Quantum Max Cut on a graph with 10 vertices and 20 edges, with weights

On 10 qubits, hᵢⱼ = (1 − SWAPᵢⱼ)/2 projects on a singlet. Bound the top eigenvalue λ of Σ w hᵢⱼ over the 20 edges:
w = 3 on 4–9, 6–7, 6–8, 8–9
w = 2 on 1–7, 1–9, 3–4, 3–6, 4–5, 4–7, 4–8, 5–6, 6–9, 7–8, 7–10, 9–10
w = 1 on 1–2, 2–3, 2–5, 2–10

Bounds are rounded outwards (lower ones down, upper ones up). Percentages come from the printed bounds, and the share of λ that the matching achieves is rounded down.

Any state's score bounds λ from below. A maximum cut, {1,2,4,6,8,10} | {3,5,7,9}, misses 1–2, 2–10, 4–8, 6–8, and scores 33/2 as a product state. Singlets on the matching 1–2, 3–6, 4–5, 7–10, 8–9 leave 1/4 on the other edges, and score 10 + 30/4 = 17.5.

From above, a star of d edges has Σh ≤ (d+1)/2, so the positive parts of 2⟨h⟩ − 1 form a fractional matching. Its dual, yᵢ + yⱼ ≥ w with y = 2 on {4,6,7,9} and 1 on {2,8} (0 elsewhere), gives λ ≤ (40 + 10)/2 = 25.

Squares of Hermitian operators are nonnegative, and expand by h² = h and {hᵢⱼ, hᵢₖ} = (hᵢⱼ + hᵢₖ − hⱼₖ)/2. Images are under the 8 symmetries generated by (3 5) and (1 3)(4 7)(5 10)(6 9).
  (5 − 2(h₁,₂ + h₂,₃ + h₂,₅ + h₂,₁₀))² = 25 − 10(h₁,₂ + h₂,₃ + h₂,₅ + h₂,₁₀) − 2(h₁,₃ + h₁,₅ + h₁,₁₀ + h₃,₅ + h₃,₁₀ + h₅,₁₀), weight 31
  (7 − 3(h₁,₇ + h₇,₁₀) − h₄,₇ − 2(h₆,₇ + h₇,₈))² = 49 − 21(h₁,₇ + h₇,₁₀) − 8h₄,₇ − 15(h₆,₇ + h₇,₈) − 1.5(h₁,₄ + h₄,₁₀) − 3(h₁,₆ + h₁,₈ + h₆,₁₀ + h₈,₁₀) − 4.5h₁,₁₀ − (h₄,₆ + h₄,₈) − 2h₆,₈, weight 18, 2 images
  (7 − 3(h₁,₇ + h₇,₁₀) − 2(h₄,₇ + h₆,₇ + h₇,₈))² = 49 − 19.5(h₁,₇ + h₇,₁₀) − 14(h₄,₇ + h₆,₇ + h₇,₈) − 3(h₁,₄ + h₁,₆ + h₁,₈ + h₄,₁₀ + h₆,₁₀ + h₈,₁₀) − 4.5h₁,₁₀ − 2(h₄,₆ + h₄,₈ + h₆,₈), weight 12, 2 images
  (7 − 3(h₁,₉ + h₈,₉ + h₉,₁₀) − 2h₄,₉ − h₆,₉)² = 49 − 19.5(h₁,₉ + h₈,₉ + h₉,₁₀) − 14h₄,₉ − 7.5h₆,₉ − 3(h₁,₄ + h₄,₈ + h₄,₁₀) − 1.5(h₁,₆ + h₆,₈ + h₆,₁₀) − 4.5(h₁,₈ + h₁,₁₀ + h₈,₁₀) − h₄,₆, weight 32, 2 images
  (3 − 2(h₄,₈ + h₄,₉ + h₈,₉))² = 9 − 6(h₄,₈ + h₄,₉ + h₈,₉), weight 8, 2 images
  (3 − 2(h₆,₈ + h₆,₉ + h₈,₉))² = 9 − 6(h₆,₈ + h₆,₉ + h₈,₉), weight 26
The weighted sum is ≥ 0, with constant 31×25 + 2×18×49 + 2×12×49 + 2×32×49 + 2×8×9 + 26×9 = 7229. Dropping non-edges, each coefficient of −h should reach 312w:
  1–2, 2–3, 2–5, 2–10: 31×10 = 310, short by 2 each
  1–7, 3–4, 4–5, 7–10: 18×21 + 12×19.5 = 612, short by 12 each
  1–9, 3–6, 5–6, 9–10: 32×19.5 = 624
  4–7: 2×18×8 + 2×12×14 = 624
  4–8, 7–8: 18×1 + 18×15 + 12×2 + 12×14 + 32×3 + 8×6 = 624
  4–9, 6–7: 18×15 + 12×14 + 32×14 + 8×6 = 934, short by 2 each
  6–8, 8–9: 18×2 + 12×2 + 32×1.5 + 32×19.5 + 8×6 + 26×6 = 936
  6–9: 2×32×7.5 + 26×6 = 636
Since h ≤ 1, λ ≤ (7229 + 60)/312 < 23.3622.

Diagonalization certifies 21.30669 ≤ λ ≤ 21.30670. Measured from the lower end, the stars are 17% off and these squares 9.6%. At level k of a hierarchy, a semidefinite program finds the best sum of squares of degree-k polynomials in Paulis or swaps:
  Pauli level 1 (17 moments): λ ≤ 31.6805, 49% off
  swap level 1 (172 moments): λ ≤ 21.7181, 1.9% off
  Pauli level 2 (172 moments): λ ≤ 21.5013, 0.91% off
  swap level 1 plus products of two edges (607 moments, 0.7 s): λ ≤ 21.30670, <0.001% off

Uncertified ⟨h⟩ at swap level 1 (in brackets, the top eigenstate), for one edge of each symmetry class: 0.53 (0.46) on 1–2, 0.65 (0.69) on 1–7, 0.64 (0.66) on 1–9, 0.47 (0.42) on 4–7, 0.40 (0.41) on 4–8, 0.48 (0.41) on 4–9, 0.51 (0.50) on 6–8, 0.37 (0.35) on 6–9. The relaxation puts 12.071 on the 36 pairs within {1…7,9,10}, where a total spin ≥ 1/2 allows (9 − 1)(9 + 3)/8 = 12. That constraint alone gives 21.7061, closing 3% of the gap.

Total spin 5 scores 0. For each lower total spin S, the top eigenvalue, and its bound from swap level 1 with ⟨hS²⟩ = S(S+1)⟨h⟩ imposed:
  S = 4, irrep [9,1], dimension 10 − 1 = 9: x/2 ≈ 8.893, where x³ − 32x² + 292x − 697 = 0; bound 8.893
  S = 3, irrep [8,2], dimension 45 − 10 = 35: 15.324; bound 15.437
  S = 2, irrep [7,3], dimension 120 − 45 = 75: 18.935; bound 19.229
  S = 1, irrep [6,4], dimension 210 − 120 = 90: 20.726; bound 21.201
  S = 0, irrep [5,5], dimension 252 − 210 = 42: 21.307; bound 21.448
Only S = 0 has a bound reaching λ.

By the printed squares alone, the matching achieves 17.5/23.3622 ≥ 74.9% of λ.